Consistent marginals for the spin-1 Heisenberg diamond chain

Each cell n ∈ ℤ has spins aₙ, bₙ and cₙ of length 1 (ħ = 1), and

H = Σₙ [aₙ·bₙ + aₙ·cₙ + bₙ·aₙ₊₁ + cₙ·aₙ₊₁ + bₙ·cₙ].

Bound the ground-state energy per cell, e, by requiring a cluster's density matrix to look translation invariant.

Gaps and percentages come from the printed, rounded numbers, unless stated otherwise. A tiny safety margin can put a bound just below a level that is a round number.

On the consecutive sites a₁, b₁, c₁, a₂, b₂, c₂ (written a₁…c₂), sharing each term equally among its copies gives

K = (1/2) (a₁·b₁ + a₂·b₂ + a₁·c₁ + a₂·c₂ + b₁·c₁ + b₂·c₂) + b₁·a₂ + c₁·a₂,

whose translates add up to H. The lowest sectors of K begin at −5.000 for total spin 0 (15 multiplets), −4.796 for 1 (36) and −4.191 for 2 (40). So e ≥ −5 (bounds are verified and rounded outwards). Averaged over translations, the true state has the same reduced density matrix (marginal) on a₁b₁c₁ and a₂b₂c₂, and minimizing ⟨K⟩ under that condition raises the bound to −4. To see what matters, each row below requires one more operator to have the same mean on all its copies in the cluster. Each was picked for its gain and simplicity, from up to 13 tried at that step.

operator | copies' means in the previous optimal density matrix | e ≥ | part of the full gain so far | lost if only this row is dropped (from unrounded values)
bₙ·cₙ | 1.00, −2.00 | −4.191 | 81% | under 0.1%
{bₙ·aₙ, aₙ·cₙ} (anticommutator) | 3.38, 2.11 | −4.100 | 90% | under 0.1%
{aₙ·bₙ, bₙ·cₙ} (anticommutator) | −2.65, −2.18 | −4.081 | 92% | under 0.1%
(aₙ·bₙ)² | 2.98, 2.12 | −4.066 | 93% | under 0.1%
aₙ·cₙ | −1.31, −1.06 | −4.028 | 97% | 7%
aₙ·bₙ | −1.23, −1.13 | −4 | 100% | 3%

The multipliers of these conditions add terms that cancel between translates. Rounded, they give the certificate

K′ = a₂·b₂ + a₂·c₂ + b₁·a₂ + c₁·a₂ + 0.5 b₁·c₁ + 0.5 b₂·c₂.

The multiplier of {bₙ·aₙ, aₙ·cₙ} rounds to zero. The multiplier of {aₙ·bₙ, bₙ·cₙ} rounds to zero. The multiplier of (aₙ·bₙ)² rounds to zero. The cluster also holds a₁, which this operator leaves free but the sectors count. The lowest sectors of K′ begin at −4.00000 for total spin 0, −4.00000 for 1, −4.00000 for 2, −4 for 3 and −4 for 4. So e ≥ −4.00001. The last row's −4 was confirmed in exact arithmetic, in a separate certificate.

Matrix-product states of bond dimension χ give e ≤ −3.652 (χ = 2), −3.878 (χ = 4) and −3.893 (χ = 8 to 32). The best product state found has −3.000, so the correlation energy is about 0.893. The table's three lower bounds impose no condition, equal means for the terms of H, and equal marginals. The gap from the third to −3.893 is given relative to the correlation energy.

best cluster tried of each length | states | no condition | terms of H | marginals | gap | time
a₁…a₂ | 81 | −5 | −5 | −5 | 124% | 0.3 s
b₁…c₂ | 243 | −4 | −4 | −4 | 12% | 0.03 s
a₁…c₂ | 729 | −5 | −4 | −4 | 12% | 0.3 s
b₁…b₃ | 2187 | −4.774 | −3.999 | −3.994 | 11% | 0.5 s
b₁…c₃ | 6561 | −4.276 | −3.945 | −3.945 | 5.8% | 4 s

Hence −3.945 ≤ e ≤ −3.893. The lower bound comes from the marginals on b₁…c₃, by a separate certificate that is not printed. On b₁…c₃, operators outside H add nothing to the digits of −3.945.

uncertified mean | optimum on 6 spins | on 8 | trial state
aₙ·bₙ | −1.050 | −1.236 | −1.223
aₙ·cₙ | −1.050 | −1.236 | −1.223
bₙ·aₙ₊₁ | −1.050 | −1.236 | −1.223
cₙ·aₙ₊₁ | −1.050 | −1.236 | −1.223
bₙ·cₙ | 0.202 | 1.000 | 1.000
{bₙ·aₙ, aₙ·cₙ} | 1.501 | 2.592 | 2.547
{aₙ·bₙ, bₙ·cₙ} | −0.993 | −2.472 | −2.447
(aₙ·bₙ)² | 1.983 | 2.266 | 2.248